Counting the levels of a Song–Lin-type potential for bottomonium

In the continuum in three dimensions, H = −0.2∇² + V(r), in GeV and GeV⁻¹, for two quarks of mass 5, with V(r) = −0.9/√r + 0.5√r. For E = 1.4, 1.2 and 0.9, limit the number N(ℓ) of levels below E with angular momentum ℓ, and the total Σ(2ℓ + 1)N(ℓ).

Limits and their constants are rounded outwards to the digits shown (lower ones down, upper ones up), before being turned into whole counts. The tables' limits and the percentages come from the printed numbers.

In t = ln r, N(ℓ) counts the levels of −d²/dt² − q below −λ², where λ = ℓ + ½ and q = r²(E − V)/0.2. At E = 1.4, q = 4.5r^(3/2) + 7r² − 2.5r^(5/2), which peaks at r ≈ 7.0 and vanishes at 11.1. As q ≤ 102.24 ≤ 10.5², only ℓ ≤ 9 can count (Hardy). Each nodal interval needs its own share of ∫q₊^p dt, where q₊ = max(q, 0) (Bargmann for p = 1, otherwise Glaser–Martin–Grosse–Thirring):
∫q₊ dt ≈ 131.69, times 1/2, gives N ≤ 65.85/λ
∫q₊² dt ≈ 9075.8, times 3/16, gives N ≤ 1702/λ³
∫q₊⁴ dt ≈ 6.5472×10⁷, times 945/8192, gives N ≤ 7553000/λ⁷
∫√q₊ dt ≈ 20.168, times 2/π, gives N ≤ 12.84, as V is monotonic (Calogero–Cohn)
Solvable wells in t, with y ∝ r^b, give both limits. Morse's c + A(2y − y²) has ⌈(√A − √(λ² − c))/|b| − ½⌉ levels. A negative count means none. Interval arithmetic proves:
(a) Aimed at ℓ = 0, y = (r/7)^(3/2) allows q ≥ −1.23 + 97(2y − y²), so N ≥ ⌈6.065 − 2√(λ² + 1.23)/3⌉.
(b) Aimed at ℓ = 6, y = (r/7)^(5/4) allows q ≤ 2.24 + 100(2y − y²), so N ≤ ⌈7.500 − 4√(λ² − 2.24)/5⌉ for λ² > 2.24.
(c) Aimed at ℓ = 0, y = (r/6.6)^(5/4) allows q ≤ 110(2y − y²), so N ≤ ⌈7.891 − 4λ/5⌉.
The table has the three integral limits that depend on λ, which are to be rounded down, and the lettered ones, which are to be rounded up. Then come the range that all the limits prove, Calogero and Cohn's included, and the true N from a validated node count.
ℓ | p=1 | p=2 | p=4 | (a) | (b) | (c) | proved | N
0 | 131.7 | 13700 | 967000000 | 5.25 | none | 7.50 | 6–8 | 6
1 | 43.9 | 505 | 443000 | 4.82 | 7.42 | 6.70 | 5–7 | 6
2 | 26.4 | 109 | 12400 | 4.24 | 5.90 | 5.90 | 5–6 | 5
3 | 18.9 | 39.7 | 1180 | 3.61 | 4.97 | 5.10 | 4–5 | 4
4 | 14.7 | 18.7 | 203 | 2.97 | 4.11 | 4.30 | 3–5 | 4
5 | 11.98 | 10.3 | 49.7 | 2.32 | 3.27 | 3.50 | 3–4 | 3
6 | 10.2 | 6.20 | 15.5 | 1.66 | 2.44 | 2.70 | 2–3 | 2
7 | 8.78 | 4.04 | 5.66 | 1.01 | 1.63 | 1.90 | 2 | 2
8 | 7.75 | 2.78 | 2.36 | 0.35 | 0.81 | 1.10 | 1 | 1
9 | 6.94 | 1.99 | 1.09 | −0.32 | −0.005 | 0.30 | 0 | 0
The total, 219, is bracketed by 6 + 15 + 25 + 28 + 27 + 33 + 26 + 30 + 17 = 207 and 8 + 21 + 30 + 35 + 45 + 44 + 39 + 30 + 17 = 269. For ℓ ≤ 9, Bargmann alone allows 1246, and all the integrals 601. Numerically, as λ rises from ½, N drops at λ ≈ 1.503, 3.123, 4.713, 6.278, 7.824 and 9.353. These have Σλ ≈ 32.794 and Σλ³ ≈ 1683.1, which are 50% and 99% of their Lieb–Thirring limits, 65.85 and 1702.

At E = 1.2, q = 4.5r^(3/2) + 6r² − 2.5r^(5/2), which peaks at r ≈ 5.6 and vanishes at 9.00. As q ≤ 62.28 ≤ 8.5², only ℓ ≤ 7 can count. The integrals are about 81.000, 3397.7, 9090000 and 15.913, so N ≤ 40.51/λ, 637.1/λ³, 1049000/λ⁷ and 10.14.
(a) Aimed at ℓ = 0, y = (r/5.6)^(3/2) allows q ≥ −0.58 + 59(2y − y²), so N ≥ ⌈4.620 − 2√(λ² + 0.58)/3⌉.
(b) Aimed at ℓ = 0, y = (r/5.6)^(5/4) allows q ≤ 63(2y − y²), so N ≤ ⌈5.850 − 4λ/5⌉.
ℓ | p=1 | p=2 | p=4 | (a) | (b) | proved | N
0 | 81.1 | 5100 | 135000000 | 4.01 | 5.45 | 5–6 | 5
1 | 27.1 | 189 | 61400 | 3.49 | 4.65 | 4–5 | 4
2 | 16.3 | 40.8 | 1720 | 2.87 | 3.85 | 3–4 | 4
3 | 11.6 | 14.9 | 164 | 2.23 | 3.05 | 3–4 | 3
4 | 9.01 | 6.992 | 28.1 | 1.57 | 2.25 | 2–3 | 2
5 | 7.37 | 3.83 | 6.90 | 0.91 | 1.45 | 1–2 | 2
6 | 6.24 | 2.32 | 2.14 | 0.25 | 0.65 | 1 | 1
7 | 5.41 | 1.52 | 0.79 | −0.41 | −0.15 | 0 | 0
The total, 111, is bracketed by 5 + 12 + 15 + 21 + 18 + 11 + 13 = 95 and 6 + 15 + 20 + 28 + 27 + 22 + 13 = 131.

At E = 0.9, q = 0.5(9r^(3/2) + 9r² − 5r^(5/2)), which peaks at r ≈ 3.9 and vanishes at 6.33. As q ≤ 28.02 ≤ 5.5², only ℓ ≤ 4 can count. The integrals are about 37.122, 699.74, 378670 and 10.888, so N ≤ 18.57/λ, 131.3/λ³, 43690/λ⁷ and 6.94.
(a) Aimed at ℓ = 0, y = (r/3.9)^(3/2) allows q ≥ −0.15 + 27(2y − y²), so N ≥ ⌈2.964 − 2√(λ² + 0.15)/3⌉.
(b) Aimed at ℓ = 0, y = (r/3.9)^(5/4) allows q ≤ 0.04 + 28(2y − y²), so N ≤ ⌈3.734 − 4√(λ² − 0.04)/5⌉.
ℓ | p=1 | p=2 | p=4 | (a) | (b) | proved | N
0 | 37.2 | 1060 | 5600000 | 2.54 | 3.37 | 3–4 | 3
1 | 12.4 | 38.91 | 2560 | 1.93 | 2.55 | 2–3 | 3
2 | 7.43 | 8.41 | 71.6 | 1.27 | 1.75 | 2 | 2
3 | 5.31 | 3.07 | 6.80 | 0.61 | 0.94 | 1 | 1
4 | 4.13 | 1.45 | 1.17 | −0.05 | 0.14 | 0–1 | 1
The total, 38, is bracketed by 3 + 6 + 10 + 7 = 26 and 4 + 9 + 10 + 7 + 9 = 39.

Where the rounded working above lands on a short decimal, the bound is taken one unit further out, to allow for the digits not shown.